Frustrating spins 1/2 on an 11-site fragment of the face-centred cubic lattice

All 11 sites have spin s = 1/2. H = Σ J Sᵢ·Sⱼ over 18 bonds:
J = 2 on 1–2, 2–4, 5–6, 6–7, 8–9, 8–11
J = 1 on 2–3, 4–8, 6–10, 7–8
J = x on 1–3, 3–4, 4–7, 4–9, 5–10, 7–10, 7–11, 9–11
As x rises from 0, bound the first point x* at which the ground state's total spin changes.

Bounds are rounded outwards (lower ones down, upper ones up), and the intercepts and slopes of the states' lines are rounded up. Percentages come from the printed bounds.

Write H = A + xB. For x ≤ 0, Lieb–Mattis applies to the sublattices {1,3,4,5,7,9,10,11} and {2,6,8}, of spins 8×1/2 = 4 and 3×1/2 = 3/2, so S = 5/2. Let E be the lowest energy with S = 5/2, and F that of the other 5 sectors. Certified diagonalization (<0.1 s) gives, at x = 0:
S | multiplets | energy ≥ | slope ⟨B⟩ ≤
1/2 | 132 | −6.404 | 1.015
3/2 | 165 | −6.502 | 1.368
5/2 | 110 | −6.593 | 1.701
7/2 | 44 | −3.384 | 1.808
9/2 | 10 | 0.011 | 1.951
11/2 | 1 | 3.999 | 2.001

Split B into solvable pieces, with S(…) summing spins:
  S(4,11)·S(7,9) ≥ −1×(1 + 1) = −2
  S₃·S(1,4) ≥ −(1/2)×(1 + 1) = −1; likewise S₁₀·S(5,7)
So B ≥ −2 − 2×1 = −4. By Weyl, F ≥ −6.502 − 4x while E's state at x = 0 gives E ≤ −6.592 + 1.701x, so x* ≥ 0.09/5.701 ≥ 0.0157.

E and F are concave, so they lie above their chords and below their states' lines ⟨A⟩ + x⟨B⟩. The spin holds while one of E's lines is under F's chords, and has changed once one of F's lines is under E's chords. A coarse scan first finds the spin changed at x = 0.5, so start there.
x = 0.5: E ≥ −5.789 with line −6.531 + 1.487x, and F ≥ −6.459 (S = 1/2) with line −5.565 − 1.784x.
  −6.592 + 1.701x minus F's chord is −0.09 at 0 and 0.7175 at 0.5, so x* ≥ 0.5×0.09/0.8075 ≥ 0.055.
  −5.565 − 1.784x minus E's chord is 1.028 at 0 and −0.668 at 0.5, so x* ≤ 0.5×1.028/1.696 ≤ 0.31.
x = 0.2: E ≥ −6.259 with line −6.585 + 1.637x, and F ≥ −6.238 (S = 3/2) with line −6.488 + 1.255x.
  [0, 0.2] is safe: at worst, at 0.2, −6.257 < −6.238.
  −6.585 + 1.637x minus F's chord is −0.0196 at 0.2 and 0.6925 at 0.5, so x* ≥ 0.2 + 0.3×0.0196/0.7121 ≥ 0.208.
  −6.488 + 1.255x minus E's chord is 0.022 at 0.2 and −0.0715 at 0.5, so x* ≤ 0.2 + 0.3×0.022/0.0935 ≤ 0.271.
x = 0.3: E ≥ −6.097 with line −6.575 + 1.596x, and F ≥ −6.146 (S = 3/2) with line −6.113 − 0.105x.
  −6.585 + 1.637x minus F's chord is −0.0196 at 0.2 and 0.0521 at 0.3, so x* ≥ 0.2 + 0.1×0.0196/0.0717 ≥ 0.227.
  −6.488 + 1.255x minus E's chord is 0.022 at 0.2 and −0.0145 at 0.3, so x* ≤ 0.2 + 0.1×0.022/0.0365 ≤ 0.261.
x = 0.25: E ≥ −6.178 with line −6.581 + 1.617x, and F ≥ −6.178 (S = 3/2) with line −6.462 + 1.141x.
  −6.581 + 1.617x minus F's chord is −0.0196 at 0.2 and 0.00125 at 0.25, so x* ≥ 0.2 + 0.05×0.0196/0.02085 ≥ 0.2470.
  −6.462 + 1.141x minus E's chord is 0.00125 at 0.25 and −0.0227 at 0.3, so x* ≤ 0.25 + 0.05×0.00125/0.02395 ≤ 0.2527.
x = 0.249: E ≥ −6.1789 with line −6.5815 + 1.6173x, and F ≥ −6.1784 (S = 3/2) with line −6.4637 + 1.1464x.
  [0.2, 0.249] is safe: at worst, at 0.249, −6.1787 < −6.1784.
  −6.5815 + 1.6173x minus F's chord is −0.0003923 at 0.249 and 0.000825 at 0.25, so x* ≥ 0.249 + 0.001×0.0003923/0.0012173 ≥ 0.2493.
  −6.4637 + 1.1464x minus E's chord is 0.0009 at 0.25 and −0.02278 at 0.3, so x* ≤ 0.25 + 0.05×0.0009/0.02368 ≤ 0.2520.
x = 0.2497: E ≥ −6.1777 with line −6.5814 + 1.617x, and F ≥ −6.1776 (S = 3/2) with line −6.4627 + 1.1425x.
  [0.249, 0.2497] is safe: at worst, at 0.2497, −6.17766 < −6.17760.
  −6.5815 + 1.6173x minus F's chord is −0.00006019 at 0.2497 and 0.000825 at 0.25, so x* ≥ 0.2497 + 0.0003×0.00006019/0.00088519 ≥ 0.2497.
x = 0.2499: E ≥ −6.1774 with line −6.5814 + 1.6169x, and F ≥ −6.1773 (S = 3/2) with line −6.4625 + 1.1414x.
  [0.2497, 0.2499] is safe: at worst, at 0.2499, −6.17733 < −6.17730.
  −6.5815 + 1.6173x minus F's chord is −0.00003673 at 0.2499 and 0.000825 at 0.25, so x* ≥ 0.2499 + 0.0001×0.00003673/0.00086173 ≥ 0.2499.
  −6.4625 + 1.1414x minus E's chord is 0.00085 at 0.25 and −0.02308 at 0.3, so x* ≤ 0.25 + 0.05×0.00085/0.02393 ≤ 0.2518.

So 0.2499 ≤ x* ≤ 0.2518. The width is 0.76% of the lower end, and Weyl's bound reached 6.3% of that end. To first order in x, S = 3/2 would cross at (−6.502 + 6.593)/(1.701 − 1.368) ≈ 0.273. Classical spins start to cant near 0.305. Further diagonalization finds a ground state with S = 3/2 at x = 0.253; S = 1/2 at x = 0.5, 1, 1.5, 2, 3, 5 and 10.